The best order of 6 unequal ions in a linear harmonic trap

6 classical particles move on the x axis: 3 of kind A (charge q = 1, trap energy 0.5x²), 1 of kind B (charge q = 4, trap energy 2x²), 1 of kind C (charge q = 6, trap energy 3x²) and 1 of kind D (charge q = 9, trap energy 4.5x²). A pair at distance r adds qq′/r. Find the order in the ground state, and enclose its energy E₀.

Bounds, including the cost of other orders, are rounded outwards (lower ones down, upper ones up), and the closest rival's energy down and its slack up. Percentages come from the printed bounds.

Clusters first. Write each trap energy as kx²/2. The k total 22, so Lagrange's identity bounds the trap energy below by Σ_pairs kk′r²/44, and each pair can be minimized alone.
pair | number | energy | best r | minimum
AA | 3 | (1/44)r² + 1/r | 2.802 | 0.5353
AB | 3 | (1/11)r² + 4/r | 2.802 | 2.1413
AC | 3 | (3/22)r² + 6/r | 2.802 | 3.2119
AD | 3 | (9/44)r² + 9/r | 2.802 | 4.8179
BC | 1 | (6/11)r² + 24/r | 2.802 | 12.8478
BD | 1 | (9/11)r² + 36/r | 2.802 | 19.2717
CD | 1 | (27/22)r² + 54/r | 2.802 | 28.9075
So E₀ ≥ 93.14. The sum of a triple's three such pair energies has the minimum (certified as below) AAA 1.792 (×1), ABA 5.105 (×3), ACA 7.265 (×3), ADA 10.492 (×3), ACB 19.232 (×3), ADB 27.361 (×3), ADC 38.518 (×3), BDC 66.645 (×1). Each pair lies in 4 triples, and dividing the total by 4 gives E₀ ≥ 98.08. The 15 clusters of 4, divided by 6, give 103.09. The 6 clusters of 5, divided by 4, give 107.22.

In a fixed order each pair energy is convex in x′ − x, so it lies above its tangent at trial positions, a constant force qq′/r². The particles then decouple. With G the net force on one from the others, minimizing kx²/2 − Gx gives E ≥ E_trial − Σ (kx − G)²/(2k) for that whole order. Take AACDBA at −3.71, −2.93, −1.63, 0.4, 2.31, 3.59. For each later particle, a row gives the distance, the pair energy and the force on that particle.
A₁ | 0.78, 1.28205, 1.644 | 2.08, 2.88462, 1.387 | 4.11, 2.18978, 0.533 | 6.02, 0.66445, 0.11 | 7.3, 0.13699, 0.019
A₂ | 1.3, 4.61538, 3.55 | 3.33, 2.7027, 0.812 | 5.24, 0.76336, 0.146 | 6.52, 0.15337, 0.024
C₃ | 2.03, 26.60099, 13.104 | 3.94, 6.09137, 1.546 | 5.22, 1.14943, 0.22
D₄ | 1.91, 18.84817, 9.868 | 3.19, 2.82132, 0.884
B₅ | 1.28, 3.125, 2.441
particle | G | kx | slack
A₁ | −3.693 | −3.71 | 0.00014
A₂ | −2.888 | −2.93 | 0.00088
C₃ | −9.933 | −9.78 | 0.0020
D₄ | 3.697 | 3.6 | 0.00052
B₅ | 9.229 | 9.24 | 1.5×10⁻⁵
A₆ | 3.588 | 3.59 | 2.0×10⁻⁶
The rows' pair energies sum to 7.15789 + 8.23481 + 33.84179 + 21.66949 + 3.125, and the trap adds 36.98145. The minimum for AACDBA is therefore in [111.0068, 111.0105].

trial for AACDBA | lower | upper | gap/E₀
equal spacing 1.5 from −4.05, matched to the equilibrium | 77 | 118 | 37%
equilibrium rounded to 0.1 | 110.943 | 111.027 | 0.076%
equilibrium rounded to 0.01 | 111.0068 | 111.0105 | 0.0033%
equilibrium rounded to 0.001 | 111.009900 | 111.009937 | 3.3×10⁻⁵%
Measured from the final upper bound, the cluster bounds leave 16%, 12%, 7.1% and 3.4%.

The closest rival, AABDCA, taken at −3.78, −3.01, −1.93, −0.1, 1.98, 3.5, has the unbalanced forces 0.06, −0.06, −0.137, 0.201, −0.004, −0.03, so it can't go below its energy less its slack, 111.249 − 0.009 = 111.24. Certifying all 60 orders (up to reflection) at their equilibria, in interval arithmetic, took 0.1 s. The table has the lowest 14 and the highest two.
rank | order | spacings | E, at least
1 | AACDBA | 0.78, 1.29, 2.04, 1.91, 1.28 | 111.009931
2 | AABDCA | 0.76, 1.08, 1.84, 2.08, 1.51 | 111.247
3 | AADCBA | 0.80, 1.56, 2.00, 1.63, 1.26 | 111.494
4 | ABADCA | 1.25, 0.99, 1.33, 2.07, 1.51 | 111.592
5 | ABDACA | 1.28, 1.90, 1.32, 1.14, 1.50 | 111.636
6 | AACDAB | 0.78, 1.29, 2.03, 1.37, 1.05 | 111.726
7 | AAADCB | 0.75, 0.66, 1.42, 2.00, 1.71 | 111.833
8 | AAACDB | 0.73, 0.64, 1.17, 2.01, 2.00 | 111.838
9 | AACADB | 0.77, 1.28, 1.12, 1.30, 1.99 | 112.08
10 | AADBCA | 0.80, 1.55, 1.76, 1.57, 1.49 | 112.10
11 | AABCDA | 0.75, 1.07, 1.57, 2.01, 1.80 | 112.24
12 | AADCAB | 0.80, 1.56, 1.99, 1.12, 1.01 | 112.31
13 | ACADAB | 1.49, 1.14, 1.31, 1.36, 1.05 | 112.35
14 | AABDAC | 0.76, 1.08, 1.83, 1.34, 1.18 | 112.39
59 | CAAABD | 1.03, 0.49, 0.48, 0.81, 1.73 | 117.83
60 | CBAAAD | 1.54, 0.81, 0.48, 0.49, 1.20 | 117.86
The first equilibrium's energy is at most 111.009932. So 111.009931 ≤ E₀ ≤ 111.009932, and the ground state is AACDBA. Any inequivalent order costs at least 0.23 more, about 0.21% of E₀.